24 + 6 unequal charges on the sphere S² with the logarithmic repulsion −ln r

30 classical particles lie on the unit sphere in ℝ³: 24 of kind A with charge q = 1 and 6 of kind B with charge q = 3. A pair at chord distance r has the energy qq′ times −ln r. Enclose the lowest total energy E₀.

Bounds are rounded outwards (lower ones down, upper ones up). Unless stated otherwise, gaps come from the printed bounds.

With t = x·y = 1 − r²/2, two unit charges have f(t) = −½ ln(2 − 2t). The zonal polynomials of S² are P₁ = t, P₂ = (3t² − 1)/2, P₃ = (5t³ − 3t)/2, P₄ = (35t⁴ − 30t² + 3)/8, … By the addition theorem, Σ_ij z_i z_j P_k(t_ij) ≥ 0 for any weights z.

First take z = q. Then any h = Σ c_k P_k ≤ f with c₁, c₂, … ≥ 0 gives E₀ ≥ [1764c₀ − 78h(1)]/2, as Σq = 42 and Σq² = 78. That is the Delsarte–Yudin problem for M = 294/13 ≈ 22.615 equal particles. If their low multipoles vanished, a particle's partners would have Σ t^j = M⟨t^j⟩ − 1, with the uniform average ⟨t^j⟩, that is −1, 6.5385, −1, 3.5231, −1, 2.2308, … The best h of degree m touches f at the nodes t of their Gauss or Radau rule, with weights w, and proves 39 Σ w f. The table skips some m, and uses the unrounded t and w.
m | t (w) | f(t) | lower bound
1 | −0.046 (21.62) | −0.3692 | −311.3
2 | −1 (5.37), 0.269 (16.25) | −0.6931, −0.1901 | −265.6
3 | −0.602 (10.66), 0.494 (10.95) | −0.5821, −0.005594 | −244.5
4 | −1 (2.34), −0.337 (10.84), 0.593 (8.43) | −0.6931, −0.4919, 0.1028 | −237.52
5 | −0.795 (5.73), −0.084 (9.3), 0.659 (6.58) | −0.6390, −0.3870, 0.1907 | −234.21
7 | −0.903 (2.81), −0.503 (6.05), 0.108 (7.28), 0.694 (5.47) | −0.6683, −0.5503, −0.2897, 0.2454 | −233.03

A single h touches f at the same t for all pairs, whatever their charges. Instead give pairs of the kinds a and b their own h_ab = c_ab + Σ G_k[a, b] P_k ≤ f. If the matrices G_k are positive semidefinite, each multipole term T_k = ½ Σ_ij q_i q_j G_k[a_i, a_j] P_k(t_ij) is nonnegative, and E is a constant plus Σ_pairs qq′(f − h_ab) + Σ T_k. A certificate of degree 4, checked in interval arithmetic, is
h_AA = −0.23015 + 0.6663 P₁ + 0.2884 P₂ + 0.1396 P₃ + 0.0545 P₄
h_AB = −0.23337 + 0.6451 P₁ + 0.2613 P₂ + 0.1094 P₃ + 0.0334 P₄
h_BB = −0.23937 + 0.6246 P₁ + 0.2368 P₂ + 0.0865 P₃ + 0.0205 P₄
The G_k pass an exact positivity test, with determinants 1.7×10⁻⁵, 1.5×10⁻⁵, 0.00011, 1.7×10⁻⁶. The constant is qq′c_ab for each pair, less ½q² Σ_k G_k[a, a] for each particle:
E₀ ≥ 276 × (−0.23015) + 432 × (−0.23337) + 135 × (−0.23937) − 12 × 1.1488 − 27 × 0.9684 = −236.58459.

Semidefinite programs give the best certificates. The middle columns are the dual optimum's nearest shell with at least 0.05 partners, as t (partners), and are uncertified.
degree | A around A | A around B | B around B | lower bound | seconds
1 | −0.003 (23) | −0.054 (24) | −0.108 (5) | −311.0 | 0.04
2 | 0.328 (17.93) | 0.256 (17.12) | 0.178 (4.13) | −265.2 | 0.07
4 | 0.673 (9.91) | 0.565 (7.81) | 0.451 (2.89) | −236.54 | 0.1
6 | 0.79 (6.05) | 0.637 (6) | 0.483 (2.49) | −231.48 | 0.2
9 | 0.83 (3.92) | 0.681 (6.12) | 0.495 (1.42) | −230.294 | 0.4
15 | 0.833 (3.7) | 0.687 (6.06) | 0.506 (1.2) | −230.2144 | 0.8
24 | 0.833 (3.51) | 0.686 (6.59) | 0.504 (0.84) | −230.2136 | 1.3

The best of 800 numerical descents (point group C2v) has its nearest pairs in these ranges (up to four in a row).
pairs | t (partners) | energy of all such pairs
A around A | 0.85 to 0.78 (4), 0.6 to 0.29 (5), 0.07 to −0.1 (4), −0.24 to −0.35 (1.5) | −64.03200
A around B | 0.71 to 0.68 (5), 0.29 to 0.17 (7), −0.17 to −0.28 (7), −0.64 to −0.75 (4.33) | −117.72806
B around B | 0.49 to 0.48 (2), −0.48 to −0.49 (2), −0.83 (0.33), −1 (0.67) | −48.41089
So −230.2136 ≤ E₀ ≤ −230.1709. Relative to the correlation energy (the 67.35 saved over random positions), the gap is 4.2% with a single h of degree 7, and with matrices 120% at degree 1, 52% at 2, 9.5% at 4, 1.9% at 6, 0.18% at 9, 0.065% at 15 and 0.063% at 24.

From unrounded values, the last gap comes from f − h on AA pairs (29%), T₆ (18%), f − h on AB pairs (9%), T₄ (6%) and other terms, each no larger (38% in all). In the degree-24 certificate, the top eigenvectors of G₁, G₂, …, times the charges, weight a B 2.85, 2.57, 2.16, 1.65, 1.05, 0.39, −0.28, −0.98 times as much as an A, against the charge ratio 3.